NH₂⁸⁺ as a scalene triangle, lowest π state: a lower bound from the local energy, built term by term

An electron moves around these fixed nuclei, with positions (x, y, z) in bohr:
  1: charge 7 at (−0.01, 0, 0)
  2: charge 1 at (1.14, 0.8, 0)
  3: charge 1 at (1.48, −1.04, 0)
E is the lowest level that is odd in z. In atomic units, without the constant repulsion between the nuclei, H = −∇²/2 + V, where V is the sum over the nuclei of −(charge)/(distance from the nucleus). The lowest such state is χ = z times a positive function, as it has no nodes beyond those that its symmetry forces. Since ∇²χ = 0, ∇²(χf) = χΔf, where Δf = ∇²f + 2∇χ·∇f/χ.
A variational calculation with many Gaussians gives E ≈ −7.335 (computed). The task is to prove a lower bound without a basis set.

Terms that are alike share a coefficient, and are written as sums:
  Σ is over all the nuclei
  Σ_A is over nucleus 1
  Σ_B is over nucleus 2
  Σ_C is over nucleus 3
  Σ_K is over the pair (1, 2), 1.4 apart
  Σ_L is over the pair (1, 3), 1.8 apart
  Σ_M is over the pair (2, 3), 1.9 apart
  Σ_T is over the triple (1, 2, 3)
Inside a sum, a, b and d are the electron's distances from the first, second and third nucleus. So |∇a| = 1 and Δa = 4/a, and c = ∇a·∇b is the cosine of the angle between the directions to the two nuclei. Also r² = x² + y² + z².

The local energy of φ = χ exp(−S) is
  W = Hφ/φ = V + ΔS/2 − |∇S|²/2.
For any state ψ of this symmetry, integration by parts gives ⟨ψ|H − W|ψ⟩ = ∫|∇ψ − ψ∇φ/φ|²/2 ≥ 0, so E ≥ inf W (Barta's inequality). Here S must be finite inside the region. It may have cusps, but no kink across a surface, which would add a delta function to W. W is concave in the coefficients of S, so optimizing them is a convex problem with one constraint for each configuration, and only a few constraints are active. Adding a multiple of f to S changes W at the rate Δf/2 − ∇S·∇f. It can raise the best bound by at most its coefficient times the sum of these rates, weighted by the active constraints' Lagrange multipliers. Limits are for ε → 0⁺. Where W diverges, the constraint is that its leading coefficient is not negative, and the rates are those of that coefficient. The rates use the printed coefficients. Multipliers and optimized values are only computed. The multipliers add up to 1, apart from those where W diverges, and negligible ones are left out. “Proved” means that W ≥ the bound was verified for all configurations by interval arithmetic on boxes, with 1/r as a coordinate far away, and with each pole bounded through its coefficient. Proved bounds are rounded down, and the gaps and their percentages come from the bounds and E as printed.

Start with S = α Σ_A(a) + β Σ_B(a) + γ Σ_C(a), a product of orbitals on all the nuclei. W's poles at the nuclei must not be negative, so α ≥ 7/2, β ≥ 1/2 and γ ≥ 1/2. But far away all the ∇a are parallel, so |∇S|² tends to at least 81/4, and the best bound is only −81/8. S needs each cusp only near its own nucleus.

Each new term comes from a scan of simple ones, with additive constants sized from the variational calculation. Every candidate in turn is added, with all the coefficients roughly optimized, and one is picked by how close its bound comes to the computed E, with a penalty for a long formula. The other candidates shown are sampled afterwards, favouring those that gain, but leaving out any that beat it or nearly tie. Pairs of the candidates shown are tried too, though some may be skipped. A pair is kept only if it looks clearly better than those tried that include the term picked and have no tiny coefficient. The search also tries dropping a term that it added earlier. These tries are reported only when they are adopted.

Round 1. About 290 candidates are tried for a term δf, including these:
  f = Σ_K(1/(a + b)), Δf = Σ_K(−4/(a(a + b)²) − 4/(b(a + b)²) + 4(1 + c)/(a + b)³).
  f = ln(Σ(exp(−3a))), for which, with m for the sum, ∇m = Σ((−3 exp(−3a))∇a), Δm = Σ((9 − 12/a) exp(−3a)) and Δf = Δm/m − |∇m|²/m².
  f = Σ_T(abd/(a + b + d)²).
  f = Σ_L((a − b)³), Δf = Σ_L(−12a²/b + 48a + 12b²/a − 48b − 12ac + 12bc).
  f = ln(2 Σ_A(exp(−2a)) + Σ_B(exp(−2a)) + Σ_C(exp(−2a))).
  f = y²/√(0.1 + r²), Δf = −9y²/((0.1 + r²)√(0.1 + r²)) + 3r²y²/((0.1 + r²)²√(0.1 + r²)) + 2/√(0.1 + r²).
  f = Σ_L(a/(2 + b)), Δf = Σ_L(4/(a(2 + b)) − 4a/(b(2 + b)²) − 2c/(2 + b)² + 2a/(2 + b)³).
With all the coefficients optimized again:
  f | best δ | bound
  Σ_K(1/(a + b)) | −0.18 | −9.56
  ln(Σ(exp(−3a))) | −0.16 | −7.44
  Σ_T(abd/(a + b + d)²) | 3.1 | −7.59
  Σ_L((a − b)³) | no gain (meaning under about 1% of what is left to gain)
  ln(2 Σ_A(exp(−2a)) + Σ_B(exp(−2a)) + Σ_C(exp(−2a))) | −0.27 | −7.40
  y²/√(0.1 + r²) | no gain
  Σ_L(a/(2 + b)) | −1.8 | −8.89
Keep ln(2 Σ_A(exp(−2a)) + Σ_B(exp(−2a)) + Σ_C(exp(−2a))), so that S = α Σ_A(a) + β Σ_B(a) + γ Σ_C(a) + δ ln(2 Σ_A(exp(−2a)) + Σ_B(exp(−2a)) + Σ_C(exp(−2a))).
With δ = −0.27, γ = 0.04, β = 0.06 and α = 3.006, E ≥ −7.403 is proved, which leaves a gap of 0.068 to the computed E.
At the optimum, the active constraints are:
  (1) (0.35, −0.03, 0.68), 0.77 from nucleus 1: multiplier 0.703
  (2) (−0.35, 0.06, 0), 0.35 from nucleus 1: multiplier 0.29
  (3) (1.4, 1, 0), 0.33 from nucleus 2: multiplier 0.007

Round 2. About 290 candidates are tried for a term ηf, including these:
  f = Σ_K(ln(a + b)), Δf = Σ_K(4/(a(a + b)) + 4/(b(a + b)) − 2(1 + c)/(a + b)²).
  f = x/√(0.1 + r²), Δf = 3r²x/((0.1 + r²)²√(0.1 + r²)) − 7x/((0.1 + r²)√(0.1 + r²)).
  f = y/(1 + r²), Δf = 8r²y/(1 + r²)³ − 14y/(1 + r²)².
  f = x²/(0.1 + r²), Δf = 2/(0.1 + r²) − 18x²/(0.1 + r²)² + 8r²x²/(0.1 + r²)³.
With all the coefficients optimized again:
  f | rates at (1), (2), (3) | weighted sum | best η | bound
  Σ_K(ln(a + b)) | −0.36, −0.23, −0.47 | −0.32 | −0.076 | −7.378
  x/√(0.1 + r²) | −1.5, 12, −0.57 | 2.4 | 0.012 | −7.380
  y/(1 + r²) | 0.11, −0.72, −0.0039 | −0.13 | no gain
  x²/(0.1 + r²) | −0.12, −17, −0.81 | −5.0 | −0.0027 | −7.390
Keep Σ_K(ln(a + b)), so that S = α Σ_A(a) + β Σ_B(a) + γ Σ_C(a) + δ ln(2 Σ_A(exp(−2a)) + Σ_B(exp(−2a)) + Σ_C(exp(−2a))) + η Σ_K(ln(a + b)).
With η = −0.07, δ = −0.27, γ = 0.04, β = 0.093 and α = 3.036, E ≥ −7.38 is proved, which leaves a gap of 0.045.
At the optimum, the active constraints are:
  (1) (0.3, −0.2, 0.8), 0.88 from nucleus 1: multiplier 0.6
  (2) (−0.33, 0.03, 0), 0.32 from nucleus 1: multiplier 0.22
  (3) (0.21, 0.33, 0), 0.40 from nucleus 1: multiplier 0.13
  (4) (2.2, 0.3, 0), 1.2 from nucleus 2: multiplier 0.05

Round 3. About 290 candidates are tried for a term ζf, including these:
  f = ln(0.7 Σ_A(exp(−3a)) + Σ_B(exp(−3a)) + Σ_C(exp(−3a))).
  f = Σ_K(ln(0.1 + ab)), Δf = Σ_K(4a/(b(0.1 + ab)) + 4b/(a(0.1 + ab)) + 2c/(0.1 + ab) − a²/(0.1 + ab)² − b²/(0.1 + ab)² − 2abc/(0.1 + ab)²).
  f = Σ_T(abd/(a + b + d)²).
  f = Σ_M(1/(1 + ab)), Δf = Σ_M(−4a/(b(1 + ab)²) − 4b/(a(1 + ab)²) − 2c/(1 + ab)² + 2a²/(1 + ab)³ + 2b²/(1 + ab)³ + 4abc/(1 + ab)³).
  f = Σ_K(ln(1 + ab)), Δf = Σ_K(4a/(b(1 + ab)) + 4b/(a(1 + ab)) + 2c/(1 + ab) − a²/(1 + ab)² − b²/(1 + ab)² − 2abc/(1 + ab)²).
Two more from the sample are left out, because their weighted sums of rates are unreliable.
With all the coefficients optimized again:
  f | rates at (1), (2), (3), (4) | weighted sum | best ζ | bound
  ln(0.7 Σ_A(exp(−3a)) + Σ_B(exp(−3a)) + Σ_C(exp(−3a))) | 4.0, −7.3, −4.1, 5.1 | 0.52 | 0.079 | −7.362
  Σ_K(ln(0.1 + ab)) | −2.2, 2.5, 4.4, −2.6 | −0.33 | no gain
  Σ_T(abd/(a + b + d)²) | −0.166, 0.378, 0.183, −0.186 | −0.0020 | no gain
  Σ_M(1/(1 + ab)) | 0.067, 0.48, −0.87, 0.53 | 0.059 | 0.010 | −7.378
  Σ_K(ln(1 + ab)) | −1.13, 2.18, 1.83, −1.82 | −0.052 | no gain
Keep ln(0.7 Σ_A(exp(−3a)) + Σ_B(exp(−3a)) + Σ_C(exp(−3a))), so that S = α Σ_A(a) + β Σ_B(a) + γ Σ_C(a) + δ ln(2 Σ_A(exp(−2a)) + Σ_B(exp(−2a)) + Σ_C(exp(−2a))) + η Σ_K(ln(a + b)) + ζ ln(0.7 Σ_A(exp(−3a)) + Σ_B(exp(−3a)) + Σ_C(exp(−3a))).
With ζ = 0.08, η = −0.07, δ = −0.436, γ = 0.035, β = 0.085 and α = 2.954, E ≥ −7.363 is proved, which leaves a gap of 0.028.
At the optimum, the active constraints are:
  (1) (0.12, −0.18, 0.72), 0.75 from nucleus 1: multiplier 0.55
  (2) (−0.34, 0.07, 0), 0.34 from nucleus 1: multiplier 0.21
  (3) (0.5, 0.3, 0), 0.59 from nucleus 1: multiplier 0.12
  (4) (−0.3, −0.6, 0), 0.67 from nucleus 1: multiplier 0.09
  (5) (0.1, 0.3, 0), 0.32 from nucleus 1: multiplier 0.03

Round 4. About 280 candidates are tried for a term κf, including these:
  f = x/(1 + r²)², Δf = 24r²x/(1 + r²)⁴ − 28x/(1 + r²)³.
  f = Σ_T(ln(a² + b² + d²)).
  f = Σ_L(ln(a + b)), Δf = Σ_L(4/(a(a + b)) + 4/(b(a + b)) − 2(1 + c)/(a + b)²).
  f = Σ_L((a − b)²), Δf = Σ_L(20 − 8a/b − 8b/a − 4c).
With all the coefficients optimized again:
  f | rates at (1), (2), (3), (4), (5) | weighted sum | best κ | bound
  x/(1 + r²)² | −0.17, 4.7, −2.2, 0.84, −1.5 | 0.66 | 0.017 | −7.3562
  Σ_T(ln(a² + b² + d²)) | −0.19, −2.0, 4.2, −1.3, 1.9 | −0.081 | no gain
  Σ_L(ln(a + b)) | −0.32, −0.38, 0.54, −0.33, 0.78 | −0.20 | −0.068 | −7.3530
  Σ_L((a − b)²) | 4.6, −17, 5.1, 3.6, −9.3 | −0.38 | no gain
Keep Σ_L(ln(a + b)), so that S = α Σ_A(a) + β Σ_B(a) + γ Σ_C(a) + δ ln(2 Σ_A(exp(−2a)) + Σ_B(exp(−2a)) + Σ_C(exp(−2a))) + η Σ_K(ln(a + b)) + ζ ln(0.7 Σ_A(exp(−3a)) + Σ_B(exp(−3a)) + Σ_C(exp(−3a))) + κ Σ_L(ln(a + b)).
With κ = −0.07, ζ = 0.09, η = −0.06, δ = −0.468, γ = 0.0645, β = 0.077 and α = 2.9474, E ≥ −7.3535 is proved, which leaves a gap of 0.019.
At the optimum, the active constraints are:
  (1) (0.09, −0.06, 0.74), 0.75 from nucleus 1: multiplier 0.73
  (2) (0.5, 0.3, 0.8), 1.0 from nucleus 1: multiplier 0.24
  (3) (−0.4, 0.4, 0), 0.56 from nucleus 1: multiplier 0.03
  (4) (ε − 0.01, 0, 0), on nucleus 1: εW → 2α − 3.83δ + 1.43η − 5.84ζ + 1.1κ − 7 (to three digits), multiplier 0.49

Round 5. About 270 candidates are tried for a term νf, including these:
  f = Σ_L(1/(a + b)), Δf = Σ_L(−4/(a(a + b)²) − 4/(b(a + b)²) + 4(1 + c)/(a + b)³).
  f = 1/Σ(1/(0.3 + a)), for which, with m for the sum, ∇m = Σ((−1/(0.3 + a)²)∇a), Δm = Σ(2/(0.3 + a)³ − 4/(a(0.3 + a)²)) and Δf = 2|∇m|²/m³ − Δm/m².
  f = Σ_K(1/(a + b)).
  f = ln(Σ(1/(0.3 + a)²)), for which, with m for the sum, ∇m = Σ((−2/(0.3 + a)³)∇a), Δm = Σ(6/(0.3 + a)⁴ − 8/(a(0.3 + a)³)) and Δf = Δm/m − |∇m|²/m².
  f = Σ_K(b/(0.2 + a)), Δf = Σ_K(4/(b(0.2 + a)) − 4b/(a(0.2 + a)²) − 2c/(0.2 + a)² + 2b/(0.2 + a)³).
With all the coefficients optimized again:
  f | rates at (1), (2), (3), (4) | weighted sum | best ν | bound
  Σ_L(1/(a + b)) | 0.26, 0.30, 0.48, −0.61 | −0.023 | −0.13 | −7.3500
  1/Σ(1/(0.3 + a)) | −0.34, −0.22, −0.24, 1.2 | 0.28 | 0.0083 | −7.3512
  Σ_K(1/(a + b)) | 0.462, 0.315, 0.437, −1.02 | −0.074 | −0.064 | −7.3490
  ln(Σ(1/(0.3 + a)²)) | 2.2, 1.4, 1.7, −13 | −4.4 | −0.00053 | −7.3512
  Σ_K(b/(0.2 + a)) | 2.5, 2.6, 2.1, −70 | −32 | −0.000087 | −7.3509
Keep Σ_K(1/(a + b)), so that S = α Σ_A(a) + β Σ_B(a) + γ Σ_C(a) + δ ln(2 Σ_A(exp(−2a)) + Σ_B(exp(−2a)) + Σ_C(exp(−2a))) + η Σ_K(ln(a + b)) + ζ ln(0.7 Σ_A(exp(−3a)) + Σ_B(exp(−3a)) + Σ_C(exp(−3a))) + κ Σ_L(ln(a + b)) + ν Σ_K(1/(a + b)).
With ν = −0.064, κ = −0.06, ζ = 0.09, η = −0.132, δ = −0.465, γ = 0.06, β = 0.0983 and α = 2.967, E ≥ −7.3497 is proved, which leaves a gap of 0.015.
At the optimum, the active constraints are:
  (1) (0.05, −0.13, 0.84), 0.85 from nucleus 1: multiplier 0.311
  (2) (−0.33, 0.26, 0), 0.41 from nucleus 1: multiplier 0.23
  (3) (0.58, 0.21, 0.57), 0.85 from nucleus 1: multiplier 0.19
  (4) (−0.5, −0.7, 0), 0.85 from nucleus 1: multiplier 0.14
  (5) (0.37, −0.15, 0), 0.41 from nucleus 1: multiplier 0.12
  (6) (−0.07, 0, 0), 0.060 from nucleus 1: multiplier 0.009

Round 6. About 270 candidates are tried for a term τf, including these:
  f = ln(Σ_A(exp(−4a)) + 5 Σ_B(exp(−4a)) + Σ_C(exp(−4a))).
  f = ln(Σ(1/(3 + a)⁴)), for which, with m for the sum, ∇m = Σ((−4/(3 + a)⁵)∇a), Δm = Σ(20/(3 + a)⁶ − 16/(a(3 + a)⁵)) and Δf = Δm/m − |∇m|²/m².
  f = ln(Σ(1/(0.3 + a)⁴)), for which, with m for the sum, ∇m = Σ((−4/(0.3 + a)⁵)∇a), Δm = Σ(20/(0.3 + a)⁶ − 16/(a(0.3 + a)⁵)) and Δf = Δm/m − |∇m|²/m².
  f = xy/√(0.1 + r²), Δf = 3r²xy/((0.1 + r²)²√(0.1 + r²)) − 9xy/((0.1 + r²)√(0.1 + r²)).
  f = (x³ − 3xy²)/(1 + r²)³, Δf = −66x³/(1 + r²)⁴ + 198xy²/(1 + r²)⁴ + 48r²x³/(1 + r²)⁵ − 144r²xy²/(1 + r²)⁵.
With all the coefficients optimized again:
  f | rates at (1), (2), (3), (4), (5), (6) | weighted sum | best τ | bound
  ln(Σ_A(exp(−4a)) + 5 Σ_B(exp(−4a)) + Σ_C(exp(−4a))) | 5.65, −4.29, −2.22, 5.33, −3.84, −116 | −0.41 | −0.0092 | −7.3462
  ln(Σ(1/(3 + a)⁴)) | 1.14, −0.382, −0.150, 1.48, −1.81, −27.5 | −0.019 | no gain
  ln(Σ(1/(0.3 + a)⁴)) | 5.7, −2.6, 3.6, 6.0, −3.1, −310 | −0.46 | no gain
  xy/√(0.1 + r²) | 0.049, 4.0, −1.1, −3.3, 2.8, −0.0025 | 0.60 | 0.00061 | −7.3488
  (x³ − 3xy²)/(1 + r²)³ | 0.0065, −0.81, −0.36, −1.7, −0.71, 0.063 | −0.58 | −0.0011 | −7.3488
Keep ln(Σ_A(exp(−4a)) + 5 Σ_B(exp(−4a)) + Σ_C(exp(−4a))), so that S = α Σ_A(a) + β Σ_B(a) + γ Σ_C(a) + δ ln(2 Σ_A(exp(−2a)) + Σ_B(exp(−2a)) + Σ_C(exp(−2a))) + η Σ_K(ln(a + b)) + ζ ln(0.7 Σ_A(exp(−3a)) + Σ_B(exp(−3a)) + Σ_C(exp(−3a))) + κ Σ_L(ln(a + b)) + ν Σ_K(1/(a + b)) + τ ln(Σ_A(exp(−4a)) + 5 Σ_B(exp(−4a)) + Σ_C(exp(−4a))).
With τ = −0.009, ν = −0.07, κ = −0.06, ζ = 0.121, η = −0.138, δ = −0.486, γ = 0.059, β = 0.1 and α = 2.983, E ≥ −7.3465 is proved, which leaves a gap of 0.012.

In all, S = 2.983 Σ_A(a) + 0.1 Σ_B(a) + 0.059 Σ_C(a) − 0.486 ln(2 Σ_A(exp(−2a)) + Σ_B(exp(−2a)) + Σ_C(exp(−2a))) − 0.138 Σ_K(ln(a + b)) + 0.121 ln(0.7 Σ_A(exp(−3a)) + Σ_B(exp(−3a)) + Σ_C(exp(−3a))) − 0.06 Σ_L(ln(a + b)) − 0.07 Σ_K(1/(a + b)) − 0.009 ln(Σ_A(exp(−4a)) + 5 Σ_B(exp(−4a)) + Σ_C(exp(−4a)))
gives E ≥ −7.3465. The gap is 0.16% of the binding energy, −E.